The transverse-field Ising model on a triangulated polyhedron with 9 vertices, at Γ = 0.5

With Pauli matrices on 9 sites, H = C − Γ Σ Xᵢ and C = Σ J ZᵢZⱼ over 21 bonds:
J = 1 on the path 1–2–…–9, 1–3, 1–4, 1–5, 2–5, 2–9, 3–6, 3–7, 3–9, 4–6, 5–8, 5–9, 6–8, 7–9
Bound the lowest energy E₀.

Bounds are rounded outwards (lower ones down, upper ones up), and the values g(b) are rounded down before they are summed. Errors come from the printed bounds.

C is least, −7, in 42 configurations, such as {2,3,4,5,7,8} down, which frustrates 2–3, 2–5, 3–4, 3–7, 4–5, 5–8, 7–8. So −7 − 9×0.5 = −11.5 ≤ E₀ ≤ −7. Give each site half of its bonds' energy, of size at most ½Σ|J|. Xᵢ anticommutes with that, so E₀ ≥ −5×√(0.5² + 2²) − 2×√(0.5² + 2.5²) − 2×√(0.5² + 3²) ≥ −21.490. That ignores frustration. Sharing out only 0.05C, and bounding the rest by C's minimum, E₀ ≥ −0.95×7 − 5×√(0.5² + 0.1²) − 2×√(0.5² + 0.125²) − 2×√(0.5² + 0.15²) ≥ −11.275.

No off-diagonal element is positive, so E₀ ≥ min Hψ/ψ over configurations, for any ψ > 0 (Barta). Take ψ = r^(C/2) with r = 0.67. If flipping site i raises C by 2bᵢ, then Hψ/ψ = Σ g(bᵢ) with g(b) = −b/2 − 0.5×0.67ᵇ, which is at least −3.046 at b = 6, −2.568 at 5, −2.101 at 4, −1.651 at 3, −1.225 at 2, −0.835 at 1, −0.5 at 0, −0.247 at −1, −0.114 at −2, −0.163 at −3, −0.482 at −4, −1.204 at −5, −2.528 at −6. The worst configuration at each value of C:
C | configurations | down spins of the worst | Hψ/ψ
−7 | 42 | {2,3,4,5,7,8} | 2g(5) + g(4) + 6g(0) ≥ −10.237
−5 | 52 | {3,5,6} | 2g(4) + g(2) + g(1) + 4g(0) + g(−1) ≥ −8.509
−3 | 86 | {3,5} | 2g(6) + 3g(0) + 2g(−1) + 2g(−2) ≥ −8.314
−1 | 112 | {1,2,6} | g(5) + 2g(2) + 3g(0) + 2g(−2) + g(−3) ≥ −6.909
1 | 60 | {1…5,7,8} | 2g(5) + 2g(0) + 4g(−2) + g(−4) ≥ −7.074
3 | 72 | {1,6} | g(5) + g(4) + g(0) + 5g(−2) + g(−5) ≥ −6.943
5 | 46 | {3,7} | g(4) + g(2) + 2g(−1) + 4g(−2) + g(−6) ≥ −6.804
7 | 16 | {6,7} | g(3) + g(2) + g(0) + 2g(−2) + g(−3) + 3g(−4) ≥ −5.213
9 | 10 | {3} | g(6) + 4g(−2) + 2g(−3) + g(−4) + g(−6) ≥ −6.838
11 | 4 | {6} | g(5) + 3g(−2) + 4g(−4) + g(−5) ≥ −6.042
13 | 10 | {7} | g(4) + g(−2) + 2g(−3) + 4g(−4) + g(−6) ≥ −6.997
21 | 2 | {} | 5g(−4) + 2g(−5) + 2g(−6) ≥ −9.874
So Barta's bound is E₀ ≥ −10.237.

The eigenvector certifies −9.22502 ≤ E₀ ≤ −9.22501. It has mean X ≈ 0.58, and weight ≈ 0.90 on the 42 minima of C. Optimized Barta and Rayleigh bounds, with sizes counted after symmetry, and errors from that upper end relative to the 2.22501 that it gains below −7:
  log ψ ∝ C (1 parameter): −10.234 (45%) and −8.969 (12%)
  a weight per bond (8 parameters): −9.949 (33%) and −9.131 (4.2%)
  + ZᵢZⱼ at distance 2 (16 parameters): −9.469 (11%) and −9.199 (1.2%)
  + any function of each bᵢ (29 parameters, 0.1 s): −9.278 (2.4%) and −9.2188 (0.28%)
Minimizing ⟨H⟩ subject only to ⟨O†O⟩ ≥ 0 needs no enumeration. It gives −10.558 (60%; 53 moments) with O spanned by 1 and single Paulis, −9.926 (32%; 133 moments) with bond ZZ too and −9.267 (1.9%; 885 moments, 1 s) with all bond strings.

The two simple lower bounds at other fields, each retuned, with wC shared out among the sites and the rest bounded by C's minimum:
Γ | w | anticommutation ≥ | r | Barta ≥ | E₀ ≤
0.25 | 0.05 | −9.14 | 0.59 | −8.57 | −8.01
1 | 0.15 | −15.50 | 0.753 | −13.81 | −12.25
3 | 0.45 | −32.50 | 0.8744 | −29.83 | −28.39
10 | 1 | −92.49 | 0.9542 | −91.12 | −90.48